Replacing the long-range repulsion in a nine-dot piece of the triangular lattice by a short-range lower bound

The dots, with one orbital each, lie on a triangular grid:

 1   2
   3   4   5
 6   7   8
   9

The 15 nearest-neighbour bonds are 1–2–3–4–5, 6–7–8, 1–3, 2–4, 3–6, 3–7, 4–7, 4–8, 5–8, 6–9 and 7–9. The Hamiltonian is H = −t Σ hᵢⱼ + U Σ nᵢ↑nᵢ↓ + Σ Vᵢⱼnᵢnⱼ, where hᵢⱼ = Σσ (c†ᵢσ cⱼσ + h.c.) hops along a bond. Here t = 1 and U = 4, so energies are in units of t. The last sum has each pair of dots once. At r spacings apart, Vᵢⱼ is 1/r rounded to 0.01.

E₀ is the lowest energy of this finite extended Hubbard model with four electrons. How much of the repulsion can a short-range model keep, while staying below it as an operator?

Bounds are rounded outwards (lower ones down, upper ones up), and the uniform repulsion W is rounded down. Errors come from the printed numbers.

Up to one-body terms the repulsion is ½Σᵢⱼ Vᵢⱼnᵢnⱼ, with Vᵢᵢ = U. Its rows for inequivalent dots are:
dot 1: 4.00, 1.00, 1.00, 0.58, 0.38, 0.58, 0.50, 0.38, 0.38
dot 2: 1.00, 4.00, 1.00, 1.00, 0.58, 0.50, 0.58, 0.50, 0.38
dot 3: 1.00, 1.00, 4.00, 1.00, 0.50, 1.00, 1.00, 0.58, 0.58

Put xᵢ = nᵢ − ρᵢ, with ρ = (139/300, 0.43, 0.44, 0.44, 139/300, 0.43, 0.44, 0.43, 139/300) rounded from the symmetry-averaged density of H's numerical ground state, so that Σxᵢ = 0; all eigenvalues below are on such neutral vectors. If V − W is positive semidefinite on them, dropping ½x·(V − W)x can only lower the energy. This is Onsager's argument, and it leaves the repulsion W and a one-body potential. The simpler model's ground state, tried in the full H, also gives an upper bound. A uniform on-site W can be as large as V's least eigenvalue, 2.661. With W = 2.66, the dropped term's mean in H's numerical ground state is spread over V's eigenvectors as follows.

eigenvalue v | ⟨x²⟩ along it | ½(v − 2.66)⟨x²⟩
2.661 (2 modes together) | 0.8214 | 0.0004
2.793 | 0.4091 | 0.027
3.081 (2 modes together) | 0.7355 | 0.155
3.300 | 0.3145 | 0.101
4.378 (2 modes together) | 0.3031 | 0.260

A small semidefinite program then chooses, for each of two ranges, a W that is positive semidefinite on neutral vectors and makes that mean nearly least, and V − W ⪰ 0 is checked exactly after rounding. The table has one entry of each symmetry class where some W isn't 0.

dot or pair | V | W on-site | W up to one bond
1 | 4.00 | 2.88 | 3.38
2 | 4.00 | 2.80 | 3.34
3 | 4.00 | 2.51 | 3.30
1–2 | 1.00 | 0 | 0.45
1–3 | 1.00 | 0 | 0.40
2–3 | 1.00 | 0 | 0.41
2–4 | 1.00 | 0 | 0.34
3–4 | 1.00 | 0 | 0.35

Each interacting model's energy is certified by Cholesky factorization in every spin sector, in about 0.1 s. The best determinant found, with Sᶻ = 1, gives −5.617, which is 0.199 above the last row's upper bound. Errors are measured from that bound, as shares of this correlation energy.

W | largest eigenvalue of V − W | dropped term's mean in H's state | Σ⟨nᵢ↑nᵢ↓⟩ in the simpler model | E₀ ≥ | E₀ ≤ | lower bound's error
none (Hartree) | 4.38 | 3.980 | degenerate | −10.000 | – | 2103%
uniform on-site | 1.72 | 0.543 | 0.19 | −6.376 | −5.799 | 281%
on-site | 1.60 | 0.466 | 0.19 | −6.298 | −5.800 | 242%
up to one bond | 0.43 | 0.110 | 0.18 | −5.928 | −5.815 | 56%
all of V | 0.00 | 0.000 | 0.18 | −5.817 | −5.816 | –

Cutting V off in the fluctuations x, while keeping the one-body potential, isn't safe. Taking U alone or U and the bonds' Vᵢⱼ as W leaves least eigenvalues of −1.34 and −1.27 in V − W, and gives energies of about −4.655 and −5.739, both above E₀.